The order of levels in a cubic potential in two dimensions

(a) A particle in two dimensions has H = −∇² + V with V = 9r³ (ħ²/2m = 1). Let E(n, ℓ) be the level with n radial nodes and angular momentum ℓ ≥ 0. Place E(1, 0) among the nodeless levels E(0, ℓ).
(b) Place E(1, 1) among the nodeless levels E(0, ℓ). The rest is as in (a).

Bounds are rounded outwards (lower ones down, upper ones up). Percentages come from the rounded numbers as printed.

(a) Sector ℓ = 0. Here ∇²ψ = ψ″ + ψ′/r, with weight r. The harmonic potential V₀ = 49r²/4 has levels eₙ = (7/2)(4n + 2). Since
  V − V₀ + 27/8 = 9r³ − 49r²/4 + 27/8 = (r − 9/10)²(9r + 67/20) + (3/5)(r − 21/20)² ≥ 0
min–max gives E(1, 0) ≥ 21 − 27/8 = 141/8.

Take φ = r² e^(−5r) and the orthogonal χ = (r − 3/5)φ. Matrix elements are taken as (g, Hh) = ∫(g′h′ + Vgh). Averaging over the normalized φ², ⟨rⁿ⁺¹⟩/⟨rⁿ⟩ = (n + 6)/10, so ⟨1/r²⟩ = 5, ⟨1/r⟩ = 2, ⟨r⟩ = 3/5, ⟨r²⟩ = 21/50, ⟨r³⟩ = 42/125, ⟨r⁴⟩ = 189/625 and ⟨r⁵⟩ = 189/625. Then
  (φ, Hφ) = ⟨9r³ + 25 − 20/r + 4/r²⟩ = 378/125 + 25 − 40 + 20 = 1003/125
  (φ, Hχ) = ⟨9r⁴ − 27r³/5 + 25r − 40 + 18/r − 12/(5r²)⟩ = 1701/625 − 1134/625 + 15 − 40 + 36 − 12 = −58/625
  (χ, Hχ) = ⟨9r⁵ − 54r⁴/5 + 81r³/25 + 25r² − 60r + 48 − 72/(5r) + 36/(25r²)⟩ = 1701/625 − 10206/3125 + 3402/3125 + 21/2 − 36 + 48 − 144/5 + 36/5 = 9027/6250
  ‖χ‖² = ⟨r² − 6r/5 + 9/25⟩ = 21/50 − 18/25 + 9/25 = 3/50
The Ritz values solve (E − 1003/125)(E − 3009/125) = 6728/46875, so E(0, 0) ≤ 2006/125 − √((1003/125)² + 6728/46875) < 8.02 and E(1, 0) ≤ 2006/125 + √((1003/125)² + 6728/46875) < 24.09.

Sector ℓ = 1, where ψ = rf(r) times a harmonic and the weight is r³. The state f = e^(−a²r²/2) has ⟨rⁿ⁺²⟩/⟨rⁿ⟩ = (n + 4)/(2a²) and ⟨r⟩ = 3√π/(4a), and kinetic energy 2a². So ⟨H⟩ = 2a² + 135√π/(8a³), which has a minimum near a = 1.86, and a = 9/5 gives E(0, 1) ≤ 162/25 + 625√π/216 < 11.61.

Sector ℓ = 3, where ψ = r³f(r) times a harmonic and the weight is r⁷. Here H ≥ inf U with U = V + div W − W² and div W = W′ + 7W/r. For W = 7r/2,
  div W = 28 and W² = 49r²/4
  U = 9r³ − 49r²/4 + 28
  U − 197/8 = 9r³ − 49r²/4 + 27/8 = (r − 9/10)²(9r + 67/20) + (3/5)(r − 21/20)² ≥ 0
so E(0, 3) ≥ 197/8 > 24.62.

So E(0, 1) < E(1, 0) < E(0, 3), with 17.62 ≤ E(1, 0) ≤ 24.09, a width of 47% of its numerical height above E(0, 0). These bounds don't place E(0, 2). Numerically (uncertified), E(1, 0) ≈ 19.119, E(0, 0) ≈ 5.268, E(0, 1) ≈ 11.535, E(0, 2) ≈ 18.416 and E(0, 3) ≈ 25.750.

(b) Sector ℓ = 1. Writing ψ = re^(iθ)f(r) makes f a radial function in 4 dimensions, with ∇²f = f″ + 3f′/r and weight r³. Let ξ = P exp(−∫W dr) have one node. States that vanish at ξ's node form a subspace of codimension one, on which Barta's argument works on each side, so E(1, 1) ≥ inf U with U = Hξ/ξ = V + div W − W² + (2WP′ − ∇²P)/P and div W = W′ + 3W/r. W is chosen to cancel the pole, and primes mean d/dr. Take P = r − 3/4 and W = 77r/16 − 7/4 + 27/(256r). Then
  2WP′ − ∇²P = 77r/8 − 7/2 − 357/(128r) = (77/8 + 119/(32r))(r − 3/4)
  V + div W − W² = 9r³ − 5929r²/256 + 539r/32 + 31073/2048 − 2499/(512r) + 13095/(65536r²)
  U = 9r³ − 5929r²/256 + 539r/32 + 50785/2048 − 595/(512r) + 13095/(65536r²)
  r²(U − 131/5) = 9r⁵ − 5929r⁴/256 + 539r³/32 − 14363r²/10240 − 595r/512 + 13095/65536 = (r − 1/4)²[(r − 7/6)²(9r + 599/256) + 247r/1536 + 451/36864] + 27r²/640 + r/512 ≥ 0
so E(1, 1) ≥ 131/5 = 26.2.

Take φ = r³ e^(−7r) and the orthogonal χ = (r − 5/7)φ. Averaging over the normalized φ², ⟨rⁿ⁺¹⟩/⟨rⁿ⟩ = (n + 10)/14, so ⟨1/r²⟩ = 49/18, ⟨1/r⟩ = 14/9, ⟨r⟩ = 5/7, ⟨r²⟩ = 55/98, ⟨r³⟩ = 165/343, ⟨r⁴⟩ = 2145/4802 and ⟨r⁵⟩ = 2145/4802. Then
  (φ, Hφ) = ⟨9r³ + 49 − 42/r + 9/r²⟩ = 1485/343 + 49 − 196/3 + 49/2 = 25717/2058
  (φ, Hχ) = ⟨9r⁴ − 45r³/7 + 49r − 84 + 42/r − 45/(7r²)⟩ = 19305/4802 − 7425/2401 + 35 − 84 + 196/3 − 35/2 = −1721/7203
  (χ, Hχ) = ⟨9r⁵ − 90r⁴/7 + 225r³/49 + 49r² − 126r + 111 − 270/(7r) + 225/(49r²)⟩ = 19305/4802 − 96525/16807 + 37125/16807 + 55/2 − 90 + 111 − 60 + 25/2 = 49949/33614
  ‖χ‖² = ⟨r² − 10r/7 + 25/49⟩ = 55/98 − 50/49 + 25/49 = 5/98
The Ritz values solve (E − 25717/2058)(E − 49949/1715) = 5923682/5294205, so E(0, 1) ≤ 428279/20580 − √((171109/20580)² + 5923682/5294205) < 12.43 and E(1, 1) ≤ 428279/20580 + √((171109/20580)² + 5923682/5294205) < 29.20.

Sector ℓ = 3, where ψ = r³f(r) times a harmonic and the weight is r⁷. The state f = e^(−a²r²/2) has ⟨rⁿ⁺²⟩/⟨rⁿ⟩ = (n + 8)/(2a²) and ⟨r⟩ = 35√π/(32a), and kinetic energy 4a². So ⟨H⟩ = 4a² + 2835√π/(64a³), which has a minimum near a = 1.97, and a = 2 gives E(0, 3) ≤ 16 + 2835√π/512 < 25.82.

Sector ℓ = 4, where ψ = r⁴f(r) times a harmonic and the weight is r⁹. Here H ≥ inf U with U = V + div W − W² and div W = W′ + 9W/r. For W = 4r,
  div W = 40 and W² = 16r²
  U = 9r³ − 16r² + 40
  U − 65/2 = 9r³ − 16r² + 15/2 = (r − 6/5)²(9r + 4/5) + (24/5)(r − 23/20)² ≥ 0
so E(0, 4) ≥ 65/2 = 32.5.

So E(0, 3) < E(1, 1) < E(0, 4), with 26.20 ≤ E(1, 1) ≤ 29.20, a width of 20% of its numerical height above E(0, 1). Numerically (uncertified), E(1, 1) ≈ 26.798, E(0, 1) ≈ 11.535, E(0, 3) ≈ 25.750 and E(0, 4) ≈ 33.447.